Two-sided bounds on the four lowest ³Fᵉ levels of Fe²⁴⁺

Two electrons move in continuous space around a fixed nucleus of charge 26. In atomic units,
H = p₁²/2 + p₂²/2 − 26/r₁ − 26/r₂ + 1/r₁₂.
The ³Fᵉ sector has L = 3, even parity and antisymmetry in the positions of 1 and 2. It has no s orbitals, so its continuum starts at E∞ = −84.5, the 2p energy of Fe²⁵⁺. Enclose its lowest levels E₁ ≤ E₂ ≤ E₃ ≤ E₄, relative to the binding energies Bₖ = E∞ − Eₖ.

Bounds and the final ranges are rounded outwards (lower ends down, upper ends up). Gaps, shortfalls and percentages in the text come from the printed numbers, unless stated otherwise.

Dropping the repulsion. Removing the positive term 1/r₁₂ lowers every level and leaves the hydrogenic energies −338/n₁² − 338/n₂², of which those with both particles above 2p lie in the continuum. So E₁ ≥ −105.625 (2p4f), E₂ ≥ −98.020 (2p5f), E₃ ≥ −93.889 (2p6f), E₄ ≥ −91.398 (2p7f) and E₅ ≥ −89.782 (2p8f). These products are antisymmetrized and coupled to L = 3. The radial functions begin 2p ∝ r exp(−13r), 4f ∝ r³ exp(−6.5r), 5f ∝ r³(1 − 1.3r) exp(−5.2r), 6f ∝ r³(1 − (13/6)r + 1.04r²) exp(−(13/3)r) and 7f ∝ r³(1 − 2.79r + 2.30r² − 0.569r³) exp(−(26/7)r).

Bazley's projection. Part of the repulsion can be put back: summed over the lowest j of these states, Cauchy–Schwarz gives 1/r₁₂ ≥ Σ |m⟩(D⁻¹)ₘₙ⟨n| with Dₘₙ = ⟨m|r₁₂|n⟩. For 2p4f, 2p5f, 2p6f and 2p7f,
D ≈ [0.720, −0.198, −0.0717, −0.0402; −0.198, 1.23, −0.342, −0.128; −0.0717, −0.342, 1.86, −0.501; −0.0402, −0.128, −0.501, 2.61],
D⁻¹ ≈ [1.48, 0.279, 0.125, 0.0605; 0.279, 0.924, 0.205, 0.0889; 0.125, 0.205, 0.615, 0.130; 0.0605, 0.0889, 0.130, 0.413],
whose diagonal keeps 94%, 91%, 87% and 79% of their mean repulsions 1.57, 1.01, 0.707 and 0.521. Adding such a matrix, unrounded, to the j energies and diagonalizing gives the bounds below, for some of the j tried. States left out keep their energies, and are named in brackets where they set a bound.
j | up to | E₁ ≥ | E₂ ≥ | E₃ ≥ | E₄ ≥ | E₅ ≥
1 | 2p4f | −104.237 | −98.020 (2p5f) | −93.889 (2p6f) | −91.398 (2p7f) | −89.782 (2p8f)
2 | 2p5f | −104.181 | −97.162 | −93.889 (2p6f) | −91.398 (2p7f) | −89.782 (2p8f)
4 | 2p7f | −104.157 | −97.098 | −93.269 | −90.975 | −89.782 (2p8f)
5 | 2p8f | −104.153 | −97.090 | −93.256 | −90.948 | −89.460
6 | 2p9f | −104.150 | −97.085 | −93.249 | −90.937 | −89.439
18 | 2p21f | −104.144 | −97.074 | −93.235 | −90.920 | −89.417

Temple and Lehmann. Take the bound on E₅, rounded down, as ρ = −89.42. No level lies between E₄ and ρ, so (H − E₄)(H + 89.42) ≥ 0. Any ψ with ⟨H⟩ < −89.42 and variance σ² then gives E₄ ≥ ⟨H⟩ − σ²/(−89.42 − ⟨H⟩). Temple's bound uses the fourth Rayleigh–Ritz function, and Lehmann's the function that maximizes the right-hand side, among
ψ = [Aw₂²P(Ω) + Aw₁w₂P(Ω − 2) + Aw₁²P(Ω − 4)] exp(−13r₁ − 3.6r₂) + [Aw₂²P(Ω − 2) + Aw₁w₂P(Ω − 3)] exp(−10r₁ − 10r₂) − (1 ↔ 2),
where wⱼ = xⱼ + iyⱼ, A = w₁z₂ − z₁w₂, and each P(n) is any polynomial of degree n in r₁, r₂, r₁₂ (absent for n < 0). For φ = Aw₂² exp(−13r₁ − 3.6r₂), with θᵢ the angle at particle i,
Hφ/φ ≈ −90.98 − 11.6/r₂ + 1/r₁₂,
[H, r₁₂]φ/φ ≈ −6/r₁₂ + 13 cos θ₁ + 3.6 cos θ₂ + 2w₁/(w₂r₁₂),
so a factor 1 + 0.25r₁₂ cancels φ's pole at r₁₂ = 0. The table gives the Ritz upper bound, that function's variance, the two lower bounds, and the gap from Lehmann to Ritz.
Ω | terms | Ritz | σ² | Temple | Lehmann | gap/B₄ | seconds
1 | 4 | −32.5 | 3100 | – | – | – | 0.08
2 | 12 | −78.3 | 573 | – | – | – | 0.1
3 | 29 | −90.8857 | 0.0161 | −90.897 | −90.8891 | 5.3e-4 | 0.3
4 | 59 | −90.88630 | 3.17e-4 | −90.88652 | −90.88647 | 2.7e-5 | 0.7
5 | 107 | −90.8863036 | 6.00e-5 | −90.886345 | −90.886336 | 5.1e-6 | 2
6 | 177 | −90.8863038 | 1.28e-5 | −90.8863126 | −90.8863103 | 1.0e-6 | 4
7 | 274 | −90.8863038 | 2.89e-6 | −90.8863058 | −90.8863052 | 2.2e-7 | 9
Up to Ω = 2 the Ritz value exceeds −89.42, so no lower bound is given. At Ω = 3, by the unrounded values, Lehmann gives up about 2.3e-4 in ⟨H⟩ to cut σ² from 0.0161 to 0.00524. Interval arithmetic certifies −90.8863052 ≤ E₄ ≤ −90.8863038, and the upper bound gives the scale B₄ ≈ 6.386.

A certificate of 11 terms:
ψ = (1 − 2.693r₂ + 2.148r₂² + 0.001862r₁r₂ − 0.002143r₁r₁₂ − 0.5138r₂³ + 0.0001689r₁r₂r₁₂) Aw₂² exp(−13r₁ − 3.6r₂) + (−0.07452r₂ − 0.03486r₁ + 0.1011r₁₂) Aw₂² exp(−10r₁ − 10r₂) + (−0.01832) Aw₁w₂ exp(−10r₁ − 10r₂) − (1 ↔ 2)
has ⟨H⟩ ≈ −90.88550 and σ² ≈ 0.00682. Subtracting 0.00682/1.4655 gives E₄ ≥ −90.8902, which is 6.1e-4 B₄ short of the upper bound. Refitting without each term in turn, with unrounded coefficients, multiplies the shortfall by 490, 530, 560, 1.1, 1.1, 600, 1.0, 1.4, 1.1, 3.1, 1.5.

Lehmann's bound on E₄ at Ω = 5, with other proved values of ρ, each rounded down, and its shortfall from the upper bound −90.8863038:
level that ρ bounds, and how | ρ | E₄ ≥ | shortfall/B₄
E₅, no repulsion | −89.79 | −90.886347 | 6.8e-6
E₅, as above | −89.42 | −90.886336 | 5.0e-6
Lehmann's method can also skip a level. Bazley gives E₆ ≥ −88.39, and if (H − E)(H + 88.39) is negative on a two-dimensional space, then two levels lie in between, so E₄ > E. At Ω = 5 that gives E₄ ≥ −90.886323, and cuts the shortfall from 5.0e-6 to 3.0e-6 B₄.

Level 3. The lower bound on E₄, rounded down, now serves as ρ = −90.89, with
ψ = [Aw₂²P(Ω) + Aw₁w₂P(Ω − 2) + Aw₁²P(Ω − 4)] exp(−13r₁ − 4.2r₂) + [Aw₂²P(Ω − 2) + Aw₁w₂P(Ω − 3)] exp(−10r₁ − 10r₂) − (1 ↔ 2). Its first term has Hφ/φ ≈ −93.32 − 9.2/r₂ + 1/r₁₂.
Ω | terms | Ritz | σ² | Temple | Lehmann | gap/B₃ | seconds
1 | 4 | −42.7 | 743 | – | – | – | 0.05
2 | 12 | −93.1933 | 0.0414 | −93.212 | −93.209 | 0.0018 | 0.2
3 | 29 | −93.1945 | 0.00325 | −93.1960 | −93.1959 | 1.6e-4 | 0.4
4 | 59 | −93.19453 | 3.25e-4 | −93.19468 | −93.19466 | 1.5e-5 | 0.9
5 | 107 | −93.1945344 | 5.97e-5 | −93.194561 | −93.194555 | 2.4e-6 | 2
6 | 177 | −93.19453452 | 1.31e-5 | −93.1945403 | −93.1945387 | 4.8e-7 | 4
7 | 274 | −93.19453453 | 3.16e-6 | −93.1945360 | −93.19453548 | 1.1e-7 | 10
Up to Ω = 1 the Ritz value exceeds −90.89, so no lower bound is given. So −93.19453548 ≤ E₃ ≤ −93.19453453, and the upper bound gives the scale B₃ ≈ 8.695.

A certificate of 10 terms:
ψ = (1 − 2.072r₂ + 0.9345r₂² − 0.002634r₁₂² + 0.0168r₂³ + 0.001695r₂r₁₂²) Aw₂² exp(−13r₁ − 4.2r₂) + (−0.08017r₂ − 0.03749r₁ + 0.1112r₁₂) Aw₂² exp(−10r₁ − 10r₂) + (−0.01749) Aw₁w₂ exp(−10r₁ − 10r₂) − (1 ↔ 2)
has ⟨H⟩ ≈ −93.19447 and σ² ≈ 0.00567. Subtracting 0.00567/2.30447 gives E₃ ≥ −93.1970, which is 2.8e-4 B₃ short of the upper bound. Refitted without each term in turn, the shortfall grows by factors of 240, 130, 38, 1.4, 1.2, 1.3, 1.9, 1.2, 4.7, 1.8.

Uncertified moments of three trial functions for E₃, where a cusp is the mean logarithmic slope of ψ/A at contact:
function | Ritz, Ω = 2 | Lehmann, Ω = 2 | Ritz, Ω = 7
⟨r₁⟩ = ⟨r₂⟩ | 1.046 | 1.045 | 1.055
⟨r₁₂⟩ | 1.912 | 1.910 | 1.929
⟨1/r₁₂⟩ | 0.6910 | 0.6928 | 0.6814
cusp in r₁ (Kato's value: −13) | −13.00 | −13.00 | −13.00

Level 2. The lower bound on E₃, rounded down, now serves as ρ = −93.2, with
ψ = [Aw₂²P(Ω) + Aw₁w₂P(Ω − 2) + Aw₁²P(Ω − 4)] exp(−13r₁ − 6.5r₂) + [Aw₂²P(Ω − 2) + Aw₁w₂P(Ω − 3)] exp(−13r₁ − 13r₂) − (1 ↔ 2). Its first term has Hφ/φ ≈ −105.625 + 1/r₁₂.
Ω | terms | Ritz | σ² | Temple | Lehmann | gap/B₂ | seconds
1 | 4 | −94.66 | 33.4 | −118 | −104.1 | 0.75 | 0.05
2 | 12 | −96.84 | 5.24 | −98.3 | −97.21 | 0.030 | 0.2
3 | 29 | −97.015 | 0.474 | −97.14 | −97.029 | 0.0011 | 0.4
4 | 59 | −97.02416 | 0.02043 | −97.0296 | −97.02454 | 3.0e-5 | 0.9
5 | 107 | −97.0244197 | 5.35e-4 | −97.02456 | −97.0244292 | 7.6e-7 | 2
6 | 177 | −97.02442475 | 1.06e-5 | −97.0244276 | −97.02442517 | 3.4e-8 | 4
At Ω = 2, by the unrounded values, Lehmann gives up about 0.11 in ⟨H⟩ to cut σ² from 5.24 to 1.67. So −97.02442517 ≤ E₂ ≤ −97.02442475, and the upper bound gives the scale B₂ ≈ 12.52.

A certificate of 9 terms:
ψ = (1 − 2.02r₂ + 0.0421r₁₂ + 2.57r₂² + 0.00192r₁r₁₂ − 0.0248r₁₂² − 2.04r₂³) Aw₂² exp(−13r₁ − 6.5r₂) + (−0.533 − 2.07r₂) Aw₂² exp(−13r₁ − 13r₂) − (1 ↔ 2)
has ⟨H⟩ ≈ −96.9902 and σ² ≈ 0.171. Subtracting 0.171/3.7902 gives E₂ ≥ −97.036, which is 9.2e-4 B₂ short of the upper bound. Refitted without each term in turn, the shortfall grows by factors of 4.5, 2.3, 2.1, 2.7, 1.0, 1.7, 8.8, 2.2, 1.6.

Where the slack in E₂ is. By quadrature, each range of the larger distance holds these shares of the Ritz function's probability and variance:
max(r₁, r₂) | probability at Ω = 5 | σ² at Ω = 2 | σ² at Ω = 5
below 0.08 | < 0.1% | 0.3% | 2.9%
0.08 to 0.3 | 1.0% | 53.6% | 64.5%
0.3 to 1 | 20.8% | 32.4% | 21.0%
1 to 3 | 78.2% | 13.7% | 9.3%
above 3 | < 0.1% | < 0.1% | 2.3%

Level 1. The lower bound on E₂, rounded down, now serves as ρ = −97.03, with
ψ = [Aw₂²P(Ω) + Aw₁w₂P(Ω − 2) + Aw₁²P(Ω − 4)] exp(−13r₁ − 8.1r₂) + [Aw₂²P(Ω − 2) + Aw₁w₂P(Ω − 3)] exp(−13r₁ − 13r₂) − (1 ↔ 2). Its first term has Hφ/φ ≈ −117.305 + 6.4/r₂ + 1/r₁₂.
Ω | terms | Ritz | σ² | Temple | Lehmann | gap/B₁ | seconds
0 | 1 | −102.4 | 30.9 | −108.2 | −108.2 | 0.30 | 0.03
1 | 4 | −103.92 | 4.41 | −104.57 | −104.21 | 0.015 | 0.04
2 | 12 | −104.0753 | 0.294 | −104.118 | −104.0827 | 3.8e-4 | 0.2
3 | 29 | −104.08012 | 0.00737 | −104.0812 | −104.08028 | 8.2e-6 | 0.4
4 | 59 | −104.0801935 | 1.43e-4 | −104.080214 | −104.0802005 | 3.6e-7 | 0.9
5 | 107 | −104.0801944093 | 6.352e-6 | −104.08019532 | −104.08019503 | 3.2e-8 | 2
So −104.08019503 ≤ E₁ ≤ −104.0801944093, and the upper bound gives the scale B₁ ≈ 19.58.

A certificate of 8 terms:
ψ = (r₂ + 0.017r₁₂ − 0.55r₂² − 0.05r₁r₂ + 0.047r₁r₁₂ + 0.74r₂³) Aw₂² exp(−13r₁ − 8.1r₂) + (0.2 + 0.33r₂) Aw₂² exp(−13r₁ − 13r₂) − (1 ↔ 2)
has ⟨H⟩ ≈ −104.07800 and σ² ≈ 0.03173. Subtracting 0.03173/7.048 gives E₁ ≥ −104.0826, which is 1.2e-4 B₁ short of the upper bound. Refitted without each term in turn, the shortfall grows by factors of 27, 2.0, 2.0, 1.5, 1.4, 4.0, 41, 1.5.

What mattered for E₁. With the space at Ω = 4 restricted in one way at a time, the unrounded bounds lie this far from the unrounded Ritz value at Ω = 5, in units of B₁:
restriction | terms | Ritz above | Lehmann below
full space | 59 | 4.2e-8 | 3.1e-7
without exp(−13r₁ − 13r₂) | 46 | 1.8e-6 | 1.1e-6
no r₁₂ in P | 30 | 4.0e-5 | 4.7e-4
even powers of r₁₂ in P | 39 | 3.1e-6 | 9.8e-5
P linear in r₁₂ | 47 | 5.4e-7 | 1.5e-5
P quadratic in r₁₂ | 55 | 5.6e-8 | 1.0e-6
only the factor Aw₂² | 45 | 1.1e-5 | 5.8e-5
exact cusps for each factor and exponential | 39 | 8.2e-7 | 3.4e-6

Larger spaces. Extra terms can go into a higher degree, or into tighter exponentials. With each ρ unchanged:
level | added to ψ | Ω | terms | Ritz | Lehmann | gap/Bₖ | seconds
E₁ | none | 8 | 402 | −104.0801944231 | −104.0801944252 | 1.1e-10 | 10
E₁ | [Aw₂²P(Ω − 3) + Aw₁w₂P(Ω − 4)] exp(−39r₁ − 39r₂) | 8 | 480 | −104.08019442312 | −104.08019442405 | 4.7e-11 | 20
E₁ | [Aw₂²P(Ω − 3) + Aw₁w₂P(Ω − 4)] exp(−39r₁ − 39r₂) + [Aw₂²P(Ω − 4) + Aw₁w₂P(Ω − 5)] exp(−120r₁ − 120r₂) | 9 | 762 | −104.08019442313 | −104.08019442325 | 6.1e-12 | 50
E₂ | none | 8 | 402 | −97.0244248314 | −97.0244248368 | 4.3e-10 | 20
E₂ | [Aw₂²P(Ω − 3) + Aw₁w₂P(Ω − 4)] exp(−39r₁ − 39r₂) | 8 | 480 | −97.0244248314 | −97.0244248339 | 2.0e-10 | 30
E₂ | [Aw₂²P(Ω − 3) + Aw₁w₂P(Ω − 4)] exp(−39r₁ − 39r₂) + [Aw₂²P(Ω − 4) + Aw₁w₂P(Ω − 5)] exp(−120r₁ − 120r₂) | 9 | 762 | −97.02442483148 | −97.02442483178 | 2.4e-11 | 100
E₃ | none | 8 | 402 | −93.19453454 | −93.19453480 | 3.0e-8 | 10
E₃ | [Aw₂²P(Ω − 3) + Aw₁w₂P(Ω − 4)] exp(−30r₁ − 30r₂) | 8 | 480 | −93.194534543 | −93.194534592 | 5.6e-9 | 20
E₃ | [Aw₂²P(Ω − 3) + Aw₁w₂P(Ω − 4)] exp(−30r₁ − 30r₂) + [Aw₂²P(Ω − 4) + Aw₁w₂P(Ω − 5)] exp(−90r₁ − 90r₂) | 9 | 762 | −93.1945345439 | −93.1945345491 | 6.0e-10 | 60
E₄ | none | 8 | 402 | −90.88630382 | −90.88630419 | 5.8e-8 | 10
E₄ | [Aw₂²P(Ω − 3) + Aw₁w₂P(Ω − 4)] exp(−30r₁ − 30r₂) | 8 | 480 | −90.886303829 | −90.886303902 | 1.1e-8 | 20
E₄ | [Aw₂²P(Ω − 3) + Aw₁w₂P(Ω − 4)] exp(−30r₁ − 30r₂) + [Aw₂²P(Ω − 4) + Aw₁w₂P(Ω − 5)] exp(−90r₁ − 90r₂) | 9 | 762 | −90.8863038301 | −90.8863038378 | 1.2e-9 | 50
Each level's first gap divided by its second is 2.3 for E₁, 2.2 for E₂, 5.4 for E₃ and 5.3 for E₄. The best bounds are −104.08019442325 ≤ E₁ ≤ −104.08019442313, −97.02442483178 ≤ E₂ ≤ −97.02442483148, −93.1945345491 ≤ E₃ ≤ −93.1945345439 and −90.8863038378 ≤ E₄ ≤ −90.8863038301.

Bazley's slack. At j = 18, with an eigenvector of about 0.999 2p4f − 0.042 2p5f − 0.013 2p6f − 0.0063 2p7f + …, the bound E₁ ≥ −104.144 falls short of the best upper bound by 0.0033 B₁. By the unrounded bounds, adding the single state 3d² recovers 11% of the shortfall, 3p4f 2.2%, 3d4d 0.40%, 4p4f 0.21%, 4d² 0.43% and 4f² 0.036%. These gains needn't add, and these states together recover 14%.

What follows. Far out, the outer electron feels −25/r, so B = 312.5/ν² defines an effective quantum number ν. One unit of energy is about 27.211 eV, and the approximate values come from the lower ends. The last 3 columns show how far each lower bound falls short of the best upper one, divided by that level's scale.
k | Bₖ | ≈ Bₖ in eV | ν | no repulsion | Bazley | Lehmann
1 | 19.58019442313 to 19.58019442325 | 533 | 3.9949 to 3.9950 | 0.079 | 0.0033 | 6.1e-12
2 | 12.52442483148 to 12.52442483178 | 341 | 4.9951 to 4.9952 | 0.080 | 0.0040 | 2.4e-11
3 | 8.6945345439 to 8.6945345491 | 237 | 5.9951 to 5.9952 | 0.080 | 0.0047 | 6.0e-10
4 | 6.3863038301 to 6.3863038378 | 174 | 6.9952 to 6.9953 | 0.080 | 0.0053 | 1.2e-9
A separate calculation by the same method puts the ¹S ground state between −659.90733322635 and −659.90733322632, so in this nonrelativistic model E₁ lies 555.82713880307 to 555.82713880322 above it, or about 15120 eV.